An exciton in a square quantum well in a magnetic field

An electron and a hole with m_h/m_e = 3 lie between hard walls at z = 0 and 0.125. With p their relative momentum in the plane and r their distance, H = ½(p + A)² − 0.375∂²/∂z_e² − 0.125∂²/∂z_h² − 1/r, and A = 2.5(−y, x), in effective atomic units. In the continuum, enclose E, the lowest level with L_z = 0 that is even about the midplane, measured from 32π² + 2.5.

Bounds are rounded outwards (lower ones down, upper ones up), with the costs Δ rounded down, and θ and the lowest K up. Percentages come from the printed bounds, and the one after “at most” is rounded up.

With ρ the distance in the plane, 1/r ≤ 1/ρ, and dropping the diamagnetic term gives the two-dimensional level n = 1/2, E ≥ −2 − 2.5, the last term being B(L_z − 1)/2.

Subband n is sin(nπz/0.125). The next six pairs of electron and hole subbands of even parity, (1, 3), (2, 2), (1, 5), (2, 4), (3, 1) and (3, 3), cost 2, 3, 6, 6, 6 and 8 times 32π² more than the lowest, or at least Δ = 631, 947, 1894, 1894, 1894 and 2526. Hydrogen's ground state and the diamagnetic inequality give ⟨1/r⟩ ≤ √(2⟨K⟩) for the whole kinetic energy K. The ratio of that bound to K's excess over the threshold falls as K grows. So in the higher subbands it is greatest at their lowest K, about 950, where it's √1900/631 ≤ θ = 0.07. So 0.93Δ is left after the attraction. Let V(ρ) be the elements of 1/r from the lowest subband, with V₁ the diagonal one. Keeping that subband alone, the planar well of depth V₁ bounds E from above. Completing a square with each higher subband's remaining cost gives the deeper well W = V₁ + ΣV²/(0.93Δ), which bounds it from below. The table shows three of the V. Its W sums five, unrounded, and charges the rest of the variance to the sixth Δ.
ρ | 1/ρ | V₁ | V to (1, 3) | V to (2, 2) | V to (1, 5) | variance of 1/r | W | 1.06/ρ − 0.46 + 3.125ρ²
0.005 | 200 | 64.1 | −13 | 26 | −0.28 | 2600 | 66.0 | 212
0.009 | 111 | 50.6 | −9.1 | 17 | −0.26 | 870 | 51.3 | 117
0.02 | 50.0 | 33.4 | −4.3 | 7.8 | −0.22 | 130 | 33.5 | 52.5
0.03 | 33.3 | 25.7 | −2.5 | 4.5 | −0.18 | 38 | 25.7 | 34.9
0.05 | 20.0 | 17.5 | −1.0 | 1.8 | −0.11 | 5.9 | 17.5 | 20.7
0.09 | 11.1 | 10.5 | −0.29 | 0.50 | −0.040 | 0.42 | 10.5 | 11.3
0.2 | 5.00 | 4.94 | −0.034 | 0.058 | −0.0059 | 0.0058 | 4.94 | 4.97
0.3 | 3.33 | 3.31 | −0.011 | 0.018 | −0.0019 | 5.6e-4 | 3.31 | 3.35
0.6 | 1.67 | 1.66 | −0.0014 | 0.0023 | −2.5e-4 | 9.3e-6 | 1.66 | 2.43
1 | 1.00 | 0.999 | −3.0e-4 | 5.1e-4 | −5.5e-5 | 4.4e-7 | 0.999 | 3.73
The last column is proved to exceed W, so E ≥ −2.5 + 0.46 − 1.06²/(2·0.5²) ≥ −4.29. The mean squared separation along z is (1/64)·(1/6 − 1/π²) ≈ 0.001021, so far out V₁ ≈ 1/ρ − 5.11e-4/ρ³.

Fine staircases put V₁'s level between −3.33109 and −3.32792, so E ≤ −3.32792. All the V² add up to the variance of 1/r in the lowest subband, so W's sum can stop after a few terms, with the remainder charged to the next Δ:
terms | next Δ | lower | gap/binding | seconds
0 | 631 | −3.33724 | 0.28% | 0.4
1 | 947 | −3.33535 | 0.22% | 0.4
2 | 1894 | −3.33405 | 0.18% | 0.5
3 | 1894 | −3.33405 | 0.18% | 0.5
5 | 2526 | −3.33377 | 0.18% | 0.5
So one subband misses at most 0.18% of the binding energy, which is taken at the upper bound. The staircases' own error is 54% of the last gap.

The one-subband state has ⟨ρ⟩ ≈ 0.400 and ⟨V₁⟩ ≈ 4.08, and ⟨V²⟩/Δ is 0.29/631 ≈ 4.6e-4 for (1, 3), 1.0/947 ≈ 0.0011 for (2, 2), 7.9e-4/1894 ≈ 4.2e-7 for (1, 5), 0.098/1894 ≈ 5.2e-5 for (2, 4) and 0.29/1894 ≈ 1.5e-4 for (3, 1) (uncertified).

Scaling the width, with each E measured from its own subband:
width | θ | lower | upper | gap/binding
0.0375 | 0.021 | −3.58253 | −3.58056 | 0.055%
0.075 | 0.042 | −3.46517 | −3.46175 | 0.099%
0.1 | 0.056 | −3.39653 | −3.39197 | 0.13%
0.125 | 0.07 | −3.33377 | −3.32792 | 0.18%
0.15 | 0.084 | −3.27591 | −3.26861 | 0.22%